Weighted clusters for a Kitaev-type model in a field on a 1/4-depleted square lattice, K = (−1, −1, −1, −1), h = 0.6

Spins 1/2 with Pauli matrices σ = (X, Y, Z) sit on an infinite square lattice with 1/4 of its sites removed. Its 2D cell has six sites (A1 to A4, B1, B2), and A4(0,−1) is A4 shifted by (0,−1) cells. Each cell's nine bonds form four symmetry classes:
class 1, K₁ = −1: x-bonds A1–A4(0,−1), A2–A3(−1,0) (making dimers)
class 2, K₂ = −1: y-bond A1–A2; z-bond A3–A4 (making dimers)
class 3, K₃ = −1: x-bond B1–B2 (making dimers)
class 4, K₄ = −1: y-bonds A3–B2, A4–B1; z-bonds A1–B2, A2–B1 (making three-site paths)
H = Σ K σᵞᵢσᵞⱼ − h Σ (Xᵢ + Yᵢ + Zᵢ) counts each bond once, with h = 0.6. Here γ is the bond's own axis. Bound the ground-state energy per site, e.

Bounds are rounded outwards (lower ones down, upper ones up), and the levels in the term-by-term sum down. Gaps and percentages come from the printed numbers.

Let k₁, k₂, k₃, k₄ be the means of ⟨σᵞσᵞ⟩ over each class and m(A), m(B) those of ⟨X + Y + Z⟩ over each letter's sites. Then e = −(1/3)k₁ − (1/3)k₂ − (1/6)k₃ − (2/3)k₄ − 0.4 m(A) − 0.2 m(B). A symmetry that permutes the bonds' axes permutes X, Y and Z with them, by a rotation that includes time reversal if the permutation is odd. One bond is diagonal in Bell states, with levels 1, 1, −1, −1. X + Y + Z is ±√3. Term by term, e ≥ −(3/2) × 1 − 1.0393 = −2.5393.

Any state bounds e from above. These repeat a unit along the given cell vectors, perhaps with commuting or disjoint gates on top, so that interval arithmetic can evaluate them on the infinite lattice.
optimized unit | repeated by | e ≤
six unentangled spins | (1,0) (0,1) | −1.5392
six spins with 9 commuting gates exp(−iθSᶻSᶻ), one a bond, in local axes | (1,0) (0,1) | −1.6314
one 12-site cluster | (1,1) (1,−1) | −1.6222
one 12-site cluster joined by three 4-site gates | (1,1) (1,−1) | −1.6367

For Anderson's cluster bound, spread one cell's total couplings, −2 for k₁, −2 for k₂, −1 for k₃, −4 for k₄, −2.4 for m(A) and −1.2 for m(B), over the matching terms in a cluster, to make an operator W. Averaged over its symmetry copies, ⟨W⟩ = 6e in the ground state, so e ≥ λ/6 for its lowest eigenvalue λ. The weights can be tuned, and other terms added with weights that cancel over equivalent places, since neither changes that average. These are four of 20 clusters tried with tuned weights, each the best trade-off of bound and simplicity in its size range, except II, picked as a weaker contrast:
I, A1 with its three neighbours and three further sites: A1, A2, A4(0,−1), B2, B1, A3(−1,0), A3
II, a class-4 bond with three of its four neighbours and two further sites: A3, B2, A4, B1, A2(1,0), A2, A1(1,0)
III, A1 with its three neighbours and five further sites: A1, A2, A4(0,−1), B2, B1, B1(0,−1), A3(−1,0), A3, A4
IV, a class-3 bond with its four neighbours and four further sites: B1, B2, A1, A2, A3, A4, A1(0,1), A2(1,0), A3(−1,0), A4(0,−1)

The table has certified lower bounds on e, with the number of free weights in brackets. The gap is from a row's best bound to the best trial state's energy, relative to that energy's magnitude, 1.6367.
cluster | sites | bonds by class | equal weights | tuned weights | added one- and two-site terms | gap | seconds
I | 7 | 2+1+1+3 | −1.7211 | −1.7054 (8) | −1.6402 (113) | 0.21% | 7
II | 7 | 1+2+1+3 | −1.7464 | −1.7241 (8) | −1.6428 (95) | 0.37% | 6
III | 9 | 2+2+1+5 | −1.7171 | −1.6864 (13) | not run | 3.0% | 0.9
IV | 10 | 4+2+1+4 | −1.6776 | −1.6739 (1) | −1.6391 (7) | 0.15% | 2
On IV, tuned weights close 9.0% of the gap from −1.6776 and added one- and two-site terms 85%.

Number the sites of IV from 1 to 10. Each row's terms share its weight evenly.
for | terms | equal weight | mean in a ground state of that W | tuned weight
k₁ | 3–10, 4–9, 5–8, 6–7 | −2 | 0.461 | −2
k₂ | 3–4, 5–6 | −2 | 0.516 | −2
k₃ | 1–2 | −1 | 0.432 | −1
k₄ | 1–4, 1–6, 2–3, 2–5 | −4 | 0.466 | −4
m(A) | 3, 4, 5, 6 | −1.2 | 1.580 | −1.7
m(A) | 7, 8, 9, 10 | −1.2 | 1.664 | −0.7
m(B) | 1, 2 | −1.2 | 1.601 | −1.2
Equal weights let m(A) be 1.580 on site 3 but 1.664 on the equivalent site 7. Tuning gives these two terms the weights −0.43 and −0.18, and both means become 1.616 in a mixture of the tuned W's lowest states. With these rounded weights, interval Cholesky factorization proves W ≥ −10.0435, so e ≥ −1.6740. The table's −1.6739 comes from a separate certificate, with the weights tuned to seven decimals.

That optimum still tells apart operators that the lattice makes equivalent. Added terms equalize the set below, the best of up to four tried, using one of the six further free weights.
added terms | mean beforehand | weight
X₃, X₄, X₅, X₆ | 0.516 | −0.9
X₇, X₈, X₉, X₁₀ | 0.805 | 0.9
The seven earlier weights are now −2, −2, −1, −4, −2.38, −0.02, −1.2. With this rounding, W ≥ −9.8372, so e ≥ −1.6396, a gain of 0.0344. The table's −1.6391 comes from a separate certificate, with all seven free weights tuned to seven decimals.

The best lower bound is the table's entry for IV with added one- and two-site terms, whose certificate isn't printed. So −1.6391 ≤ e ≤ −1.6367, which is 0.0975 to 0.0999 below the unentangled state's −1.5392. Diagonalizing 12 sites with periods (1,1) (1,−1) gives an uncertified −1.6375.
uncertified mean | optimum of cluster IV | best trial state | difference × coefficient in e
k₁ | 0.4456 | 0.4353 | 0.0034
k₂ | 0.4436 | 0.4377 | 0.0020
k₃ | 0.4408 | 0.4404 | 0.0001
k₄ | 0.4402 | 0.4387 | 0.0010
m(A) | 1.6248 | 1.6343 | −0.0038
m(B) | 1.6289 | 1.6308 | −0.0004
The last column adds up to 0.0023, which differs from cluster IV's gap of 0.0024 owing to rounding.

Retuning cluster I, without added terms, at other values of h gives these bounds, beside some of its uncertified means:
h | e ≥ | m(A) | m(B)
0 | −0.8661 | 0.01 | 0.04
0.2 | −1.0929 | 1.38 | 1.44
0.4 | −1.3900 | 1.54 | 1.56
0.8 | −2.0297 | 1.63 | 1.64
1 | −2.3594 | 1.66 | 1.66
1.4 | −3.0283 | 1.68 | 1.69
Used as a trial state at another h, the original ground state has energy e + (−(2/3)m(A) − (1/3)m(B))(h − 0.6), which can't be below that row's bound. Since e ≤ −1.6367, h = 0.2 gives (2/3)m(A) + (1/3)m(B) ≥ (−1.0929 + 1.6367)/0.4 ≥ 1.359.